Bazley against Temple for (τ⁻, p̄, ²⁰Ne)

With rounded mass ratios and Coulomb forces alone, (τ⁻, p̄, ²⁰Ne) has masses 15/8, 1 and 20 and charges −1, −1 and 10. In the 3D continuum (ħ = 1),
H = 4p₁²/15 + p₂²/2 + p₃²/40 + 1/r₁₂ − 10/r₁₃ − 10/r₂₃.
E is the bottom of the spectrum at zero total momentum.

Final and intermediate bounds are rounded outwards (lower ones down, upper ones up), with the masses around a fixed centre rounded up. Gaps come from the printed bounds.

1. Bazley's projection. Since p₃² = (p₁ + p₂)² = p₁²/2 − p₂² + 2((1/2)p₁ + p₂)², the kinetic energy is at least that of masses 1.80 and 1.06 around a fixed centre. Without 1/r₁₂ the ground state is exp(−18r₁₃ − 10.6r₂₃), at −90 − 53 = −143, and the next level is 159/4 higher. That alone gives E ≥ −143. The bare ground state has ⟨r₁₂⟩ = 3/36 + 3/21.2 − (3·18² + 7·18·10.6 + 3·10.6²)/(2·28.6³) ≤ 0.1684, so by Cauchy–Schwarz 1/r₁₂ is at least 1/0.1684 times its projector. That lifts this one state and leaves the next level where it is.
E ≥ −143 + min(1/0.1684, 159/4) = −57703/421 ≥ −137.062. It also shows that H's second level is at least −103.25.

2. Unscreened exponents. For ψ = exp(−17.1r₁₃ − 9.52r₂₃),
Hψ/ψ = −132.86721 − 0.025/r₁₃ − 0.004/r₂₃ + 1/r₁₂ − 8.1396·cos θ, with θ the angle at 3.
1/r₁₃ has mean and standard deviation 17.1, and 1/r₂₃ has 9.52; cos θ has mean 0 and variance 1/3. These are independent. Particle 2's cloud has the potential 1/r − (9.52 + 1/r)e^(−19.04r), and ⟨1/r₁₂²⟩ = ∫k dk/((1 + k²/1169.64)(1 + k²/362.5216))².
⟨1/r₁₂⟩ = 17.1·9.52·(17.1² + 3·17.1·9.52 + 9.52²)/26.62³ ≈ 7.52029
⟨1/r₁₂²⟩ = 2·162.792²·383.0404/201.7796² − 8·162.792⁴·ln(17.1/9.52)/201.7796³ ≈ 98.0919, so Var(1/r₁₂) ≈ 41.537
⟨1/(r₁₂r₁₃)⟩ = 17.1²·9.52·36.14/26.62² ≈ 141.972, so their covariance is about 13.375
⟨1/(r₁₂r₂₃)⟩ = 9.52²·17.1·43.72/26.62² ≈ 95.6168, so their covariance is about 24.024
⟨cos θ/r₁₂⟩ = 162.792²/26.62³ ≈ 1.4049
H's mean is −132.86721 − 0.025·17.1 − 0.004·9.52 + 7.52029, between −125.813 and −125.812, so E ≤ −125.812. Its variance, about (0.025·17.1)² + (0.004·9.52)² + 8.1396²/3 + 41.537 − 0.05·13.375 − 0.008·24.024 − 16.2792·1.4049, is at most 40.08.
Temple's inequality, mean − variance/(second level − mean), gives E ≥ −125.813 − 40.08/(125.812 − 103.25) ≥ −127.590.

3. Screened exponents. For ψ = exp(−17r₁₃ − 9r₂₃),
Hψ/ψ = −7609/60 − 1/(12r₁₃) − 0.55/r₂₃ + 1/r₁₂ − 7.65·cos θ.
1/r₁₃ has mean and standard deviation 17, and 1/r₂₃ has 9.
⟨1/r₁₂⟩ = 17·9·(17² + 3·17·9 + 9²)/26³ ≈ 7.21649
⟨1/r₁₂²⟩ = 2·153²·370/208² − 8·153⁴·ln(17/9)/208³ ≈ 90.5703, so Var(1/r₁₂) ≈ 38.493
⟨1/(r₁₂r₁₃)⟩ = 17²·9·35/26² ≈ 134.667, so their covariance is about 11.987
⟨1/(r₁₂r₂₃)⟩ = 9²·17·43/26² ≈ 87.5902, so their covariance is about 22.642
⟨cos θ/r₁₂⟩ = 153²/26³ ≈ 1.3319
H's mean is −7609/60 − (1/12)·17 − 0.55·9 + 7.21649, between −125.967 and −125.966, so E ≤ −125.966. Its variance, about ((1/12)·17)² + (0.55·9)² + 7.65²/3 + 38.493 − (1/6)·11.987 − 1.1·22.642 − 15.3·1.3319, is at most 37.23.
Temple's inequality gives E ≥ −125.967 − 37.23/(125.966 − 103.25) ≥ −127.606.

4. Retuned exponents, aimed at Temple's bound. For ψ = exp(−17.1r₁₃ − 9.3r₂₃),
Hψ/ψ = −130.6935 − 0.025/r₁₃ − 0.235/r₂₃ + 1/r₁₂ − 7.9515·cos θ.
1/r₁₃ has mean and standard deviation 17.1, and 1/r₂₃ has 9.3.
⟨1/r₁₂⟩ = 17.1·9.3·(17.1² + 3·17.1·9.3 + 9.3²)/26.4³ ≈ 7.39837
⟨1/r₁₂²⟩ = 2·159.03²·378.9/205.92² − 8·159.03⁴·ln(17.1/9.3)/205.92³ ≈ 95.0541, so Var(1/r₁₂) ≈ 40.318
⟨1/(r₁₂r₁₃)⟩ = 17.1²·9.3·35.7/26.4² ≈ 139.295, so their covariance is about 12.783
⟨1/(r₁₂r₂₃)⟩ = 9.3²·17.1·43.5/26.4² ≈ 92.3089, so their covariance is about 23.504
⟨cos θ/r₁₂⟩ = 159.03²/26.4³ ≈ 1.3745
H's mean is −130.6935 − 0.025·17.1 − 0.235·9.3 + 7.39837, between −125.909 and −125.908, so E ≤ −125.908. Its variance, about (0.025·17.1)² + (0.235·9.3)² + 7.9515²/3 + 40.318 − 0.05·12.783 − 0.47·23.504 − 15.903·1.3745, is at most 32.81.
Temple's inequality gives E ≥ −125.909 − 32.81/(125.908 − 103.25) ≥ −127.358.

Result: −127.358 ≤ E ≤ −125.966. Relative to the trial state's total binding, 125.966, the gaps are 13.5% (no repulsion), 8.8% (Bazley), 1.3% (Temple, unscreened exponents), 1.3% (Temple, screened exponents) and 1.1% (Temple, retuned exponents). A large basis gives −126.034 (uncertified), 1.324 above the lower bound and 0.068 below the upper. By Eckart's inequality, the ground state's weight in exp(−17r₁₃ − 9r₂₃) is at least (125.966 − 103.25)/(127.358 − 103.25) ≥ 0.942.